Ground state of a quantum tree with nine Dirichlet ends

The wires are AB, AC, DE, FG, GH, GI, GJ, HK, JL, EO, FO, HO, JO, KO, KO, LO of length 1; AD, EF, DO, LO of length 3. On each, the Hamiltonian is −d²/dx². At an end marked O, ψ = 0. At the vertices A to L, ψ is continuous and its outgoing slopes add up to zero. Bound the lowest level λ₁.

Bounds are rounded outwards (lower ones down, upper ones up), and the tabulated energies are rounded up. Gaps come from the printed bounds.

The total length is 28, and cutting AB, AC, AD or GI would isolate a part from O, so rearrangement onto an interval with one free end gives λ₁ ≥ π²/3136 ≥ 0.00314.

The torsion function w solves −w″ = 1. Its vertex values, named after the vertices, obey Σ(own − neighbour's)/ℓ = Σℓ/2, summed over a vertex's wires, of lengths ℓ:

14A − 6B − 6C − 2D = 15
−2A + 2B = 1
−2A + 2C = 1
−2A + 10D − 6E = 21
−6D + 14E − 2F = 15
−2E + 14F − 6G = 15
−F + 4G − H − I − J = 2
−2G + 6H − 2K = 3
−2G + 2I = 1
−2G + 6J − 2L = 3
−2H + 6K = 3
−6J + 14L = 15

So (A, B, C, D, E, F, G, H, I, J, K, L) = (4029, 4130, 4130, 1908, 1130, 671, 684, 408, 785, 468, 237, 417)/202.

wire | ℓ | w, with x from the first end | maximum | ∫w | ∫w²
AB | 1 | 4029/202 + x − x²/2 | 20.4455 at B | 20.28 | 411.26
AC | 1 | 4029/202 + x − x²/2 | 20.4455 at C | 20.28 | 411.26
AD | 3 | 4029/202 − 2x − x²/2 | 19.95 at A | 46.34 | 743.59
DE | 1 | 954/101 − 677x/202 − x²/2 | 9.446 at D | 7.60 | 59.05
EF | 3 | 565/101 + 75x/101 − x²/2 | 5.870 at x = 75/101 | 15.62 | 83.00
FG | 1 | 671/202 + 57x/101 − x²/2 | 3.481 at x = 57/101 | 3.44 | 11.82
GH | 1 | 342/101 − 175x/202 − x²/2 | 3.386 at G | 2.79 | 7.92
GI | 1 | 342/101 + x − x²/2 | 3.886 at I | 3.72 | 13.86
GJ | 1 | 342/101 − 115x/202 − x²/2 | 3.386 at G | 2.93 | 8.71
HK | 1 | 204/101 − 35x/101 − x²/2 | 2.020 at H | 1.68 | 2.88
JL | 1 | 234/101 + 25x/101 − x²/2 | 2.347 at x = 25/101 | 2.27 | 5.18
DO | 3 | 954/101 − 333x/202 − x²/2 | 9.446 at D | 16.42 | 112.50
EO | 1 | 565/101 − 1029x/202 − x²/2 | 5.594 at E | 2.88 | 10.91
FO | 1 | 671/202 − 285x/101 − x²/2 | 3.322 at F | 1.74 | 3.96
HO | 1 | 204/101 − 307x/202 − x²/2 | 2.020 at H | 1.09 | 1.54
JO | 1 | 234/101 − 367x/202 − x²/2 | 2.317 at J | 1.24 | 1.99
KO | 1 | 237/202 − 68x/101 − x²/2 | 1.173 at K | 0.67 | 0.56
KO | 1 | 237/202 − 68x/101 − x²/2 | 1.173 at K | 0.67 | 0.56
LO | 3 | 417/202 + 82x/101 − x²/2 | 2.394 at x = 82/101 | 5.35 | 10.93
LO | 1 | 417/202 − 158x/101 − x²/2 | 2.064 at L | 1.12 | 1.60

For a positive function, the least value of −w″/w is a lower bound (Barta), so λ₁ ≥ 1/max w ≥ 0.04891. As a trial state, w gives λ₁ ≤ ∫w/∫w² ≈ 158.13/1903.1, at most 0.08310.

Grounding one more vertex (ψ = 0 there) gives a lowest level of at most λ₂. The new torsion function peaks at 4.187 for A, 5.482 for B, 5.482 for C, 11 for D, 65/4 for E, 757/38 for F, 869/43 for G, 20.38 for H, 20.35 for I, 20.37 for J, 20.43 for K and 20.42 for L. With A grounded it has B = 1/2, C = 1/2, D = 30714/7627, E = 48991/15254, F = 22124/7627, G = 24390/7627, H = 29733/15254, I = 56407/15254, J = 17112/7627, K = 8769/7627, L = 31011/15254 and peaks on EF, so Barta gives λ₂ ≥ 0.238.

The energy of w is 158.13/1903.1 ≈ 0.08309, and its variance is 28/1903.1 − 0.08309² ≈ 0.007809. Temple's bound is 0.08309 − 0.007809/(0.238 − 0.08309), so λ₁ ≥ 0.03268, no better than Barta's 0.04891. Each further step solves −v″ = w and replaces w by v. The table gives its energy and variance, and Temple's bound both with λ₂ ≥ 0.238 and with λ₂ ≥ 0.35, which an exact count of levels proves.

step | upper | variance | lower, with 0.238 | with 0.35 | smaller gap/upper | time so far
1 | 0.08310 | 0.00781 | 0.03268 | 0.05383 | 35% | <1 ms
2 | 0.065927 | 0.0001683 | 0.06494 | 0.06533 | 0.91% | 3 ms
3 | 0.0653923 | 5.3×10⁻⁶ | 0.065361 | 0.065373 | 0.030% | 5 ms
4 | 0.065374723 | 1.78×10⁻⁷ | 0.06537369 | 0.06537409 | 0.00097% | 8 ms